An SU(N) antiferromagnet on a graph of six sites and 13 bonds

Each site has one of N colours A, B, …, and Pᵢⱼ swaps two sites. Enclose the lowest eigenvalue E₀ of
  (a) H = P₁₂ + P₁₃ + P₁₄ + P₁₅ + P₂₃ + P₂₄ + P₂₅ + P₃₄ + P₃₅ + 3P₃₆ + P₄₅ + 3P₄₆ + 3P₅₆, with N = 4
  (b) H = P₁₂ + 3P₁₃ + 3P₁₄ + 3P₁₅ + 3P₂₃ + 3P₂₄ + 3P₂₅ + P₃₄ + P₃₅ + P₃₆ + P₄₅ + P₄₆ + P₅₆, with N = 3
  (c) H = P₁₂ + 2P₁₃ + 2P₁₄ + 2P₁₅ + 2P₂₃ + 2P₂₄ + 2P₂₅ + 2P₃₄ + 2P₃₅ + P₃₆ + 2P₄₅ + P₄₆ + P₅₆, with N = 3

Bounds are rounded outwards (lower ones down, upper ones up). Percentages come from the rounded numbers as printed.

(a) Each swap is ±1, so E₀ ≥ −19. A group of sites is classified by Young diagrams of at most N rows, written by their row lengths. The sum of the swaps of a new site with the group equals the content of the new box, its column minus its row (Jucys and Murphy). Too few colours forbid the lowest contents. The swaps of two new sites with a group add up to their two contents minus their own swap, which must be 1 if their boxes share a row and −1 if they share a column. Split H into the left sides of
  (1/2)(P₁₃ + P₂₃ + P₃₄ + P₃₆ + P₁₅ + P₂₅ + P₄₅ + P₅₆) ≥ −2: adding 3 and 5 to {1, 2, 4, 6} gives at least 1 + 2 − 1 from (1, 1, 1, 1), 0 − 3 − 1 from (2, 1, 1), −2 − 1 − 1 from (2, 2), −2 − 3 + 1 from (3, 1), −1 + 0 − 1 from (4)
  (1/2)(P₁₃ + P₂₃ + P₃₅ + P₃₆ + P₁₄ + P₂₄ + P₄₅ + P₄₆) ≥ −2: adding 3 and 4 to {1, 2, 5, 6} gives at least 1 + 2 − 1 from (1, 1, 1, 1), 0 − 3 − 1 from (2, 1, 1), −2 − 1 − 1 from (2, 2), −2 − 3 + 1 from (3, 1), −1 + 0 − 1 from (4)
  (1/2)(P₁₄ + P₂₄ + P₃₄ + P₄₆ + P₁₅ + P₂₅ + P₃₅ + P₅₆) ≥ −2: adding 4 and 5 to {1, 2, 3, 6} gives at least 1 + 2 − 1 from (1, 1, 1, 1), 0 − 3 − 1 from (2, 1, 1), −2 − 1 − 1 from (2, 2), −2 − 3 + 1 from (3, 1), −1 + 0 − 1 from (4)
  P₁₂ + 2P₃₆ + 2P₄₆ + 2P₅₆ ≥ −7
The shared terms add up: 2 + 1/2 + 1/2 = 3 for P₃₆, P₄₆, P₅₆; 1/2 + 1/2 = 1 for P₁₃, P₂₃, P₃₄, P₁₅, P₂₅, P₄₅, P₃₅, P₁₄, P₂₄. So E₀ ≥ −13.

For an upper bound, take the antisymmetric states of colours AB on sites 1 and 2; ABCD on sites 3, 4, 5 and 6. A swap is −1 within a group, and between groups its mean is the chance that the two colours agree. So ⟨H⟩ = −1 + 1/4 + 1/4 + 1/4 + 1/4 + 1/4 + 1/4 − 1 − 1 + 3·(−1) − 1 + 3·(−1) + 3·(−1) = −23/2 = −11.5.

Hence −13 ≤ E₀ ≤ −11.5, a gap of 9.2% of the trial energy's depth below the spectrum's mean (at 19/4). Numerically (uncertified) E₀ ≈ −11.6235, so the lower bound has 92% of the slack.

(b) Each swap is ±1, so E₀ ≥ −25. All the swaps within a group add up to the sum of its contents. Split H into the left sides of
  (3/2)(P₁₃ + P₁₄ + P₁₅ + P₂₃ + P₂₄ + P₂₅) ≥ −9/2: adding 1 and 2 to {3, 4, 5} gives at least 1 + 2 − 1 from (1, 1, 1), 0 − 2 − 1 from (2, 1), −1 + 0 − 1 from (3)
  (1/2)(P₁₃ + P₁₄ + P₁₅ + P₃₆ + P₄₆ + P₅₆) ≥ −3/2: adding 1 and 6 to {3, 4, 5} gives at least 1 + 2 − 1 from (1, 1, 1), 0 − 2 − 1 from (2, 1), −1 + 0 − 1 from (3)
  (1/2)(P₂₃ + P₂₄ + P₂₅ + P₃₆ + P₄₆ + P₅₆) ≥ −3/2: adding 2 and 6 to {3, 4, 5} gives at least 1 + 2 − 1 from (1, 1, 1), 0 − 2 − 1 from (2, 1), −1 + 0 − 1 from (3)
  P₁₂ + P₁₃ + P₁₄ + P₁₅ + P₂₃ + P₂₄ + P₂₅ + P₃₄ + P₃₅ + P₄₅ ≥ −2: the narrowest diagram has contents 0, −1, −2, 1, 0
Here 3/2 + 1/2 + 1 = 3 for P₁₃, P₁₄, P₁₅, P₂₃, P₂₄, P₂₅; 1/2 + 1/2 = 1 for P₃₆, P₄₆, P₅₆. So E₀ ≥ −19/2 = −9.5.

For an upper bound, take the antisymmetric states of colours ABC on sites 1, 3 and 4; ABC on sites 2, 5 and 6. So ⟨H⟩ = 1/3 + 3·(−1) + 3·(−1) + 3·(1/3) + 3·(1/3) + 3·(1/3) + 3·(−1) − 1 + 1/3 + 1/3 + 1/3 + 1/3 − 1 = −19/3 ≤ −6.3333.

Hence −9.5 ≤ E₀ ≤ −6.3333, a gap of 22% of the trial energy's depth below the spectrum's mean (at 25/3). Numerically E₀ ≈ −8.0000, so the upper bound has 53% of the slack.

(c) Each swap is ±1, so E₀ ≥ −22. Split H into the left sides of
  (1/3)(P₁₃ + P₁₄ + P₁₅ + P₃₆ + P₄₆ + P₅₆) ≥ −1: adding 1 and 6 to {3, 4, 5} gives at least 1 + 2 − 1 from (1, 1, 1), 0 − 2 − 1 from (2, 1), −1 + 0 − 1 from (3)
  (1/3)(P₂₃ + P₂₄ + P₂₅ + P₃₆ + P₄₆ + P₅₆) ≥ −1: adding 2 and 6 to {3, 4, 5} gives at least 1 + 2 − 1 from (1, 1, 1), 0 − 2 − 1 from (2, 1), −1 + 0 − 1 from (3)
  (5/3)(P₁₂ + P₁₃ + P₁₄ + P₁₅ + P₂₃ + P₂₄ + P₂₅ + P₃₄ + P₃₅ + P₄₅) ≥ −10/3: the narrowest diagram has contents 0, −1, −2, 1, 0
  (1/3)(P₃₄ + P₃₅ + P₃₆ + P₄₅ + P₄₆ + P₅₆) ≥ −2/3: the narrowest diagram has contents 0, −1, −2, 1
  −(2/3)P₁₂ ≥ −2/3
Here −2/3 + 5/3 = 1 for P₁₂; 1/3 + 5/3 = 2 for P₁₃, P₁₄, P₁₅, P₂₃, P₂₄, P₂₅; 1/3 + 1/3 + 1/3 = 1 for P₃₆, P₄₆, P₅₆; 5/3 + 1/3 = 2 for P₃₄, P₃₅, P₄₅. So E₀ ≥ −20/3 ≥ −6.6667.

For an upper bound, take the antisymmetric states of colours ABC on sites 1, 4 and 6; ABC on sites 2, 3 and 5. So ⟨H⟩ = 1/3 + 2·(1/3) + 2·(−1) + 2·(1/3) + 2·(−1) + 2·(1/3) + 2·(−1) + 2·(1/3) + 2·(−1) + 1/3 + 2·(1/3) − 1 + 1/3 = −14/3 ≤ −4.6666.

Hence −6.6667 ≤ E₀ ≤ −4.6666, a gap of 17% of the trial energy's depth below the spectrum's mean (at 22/3). Numerically E₀ ≈ −5.0000, so the lower bound has 83% of the slack.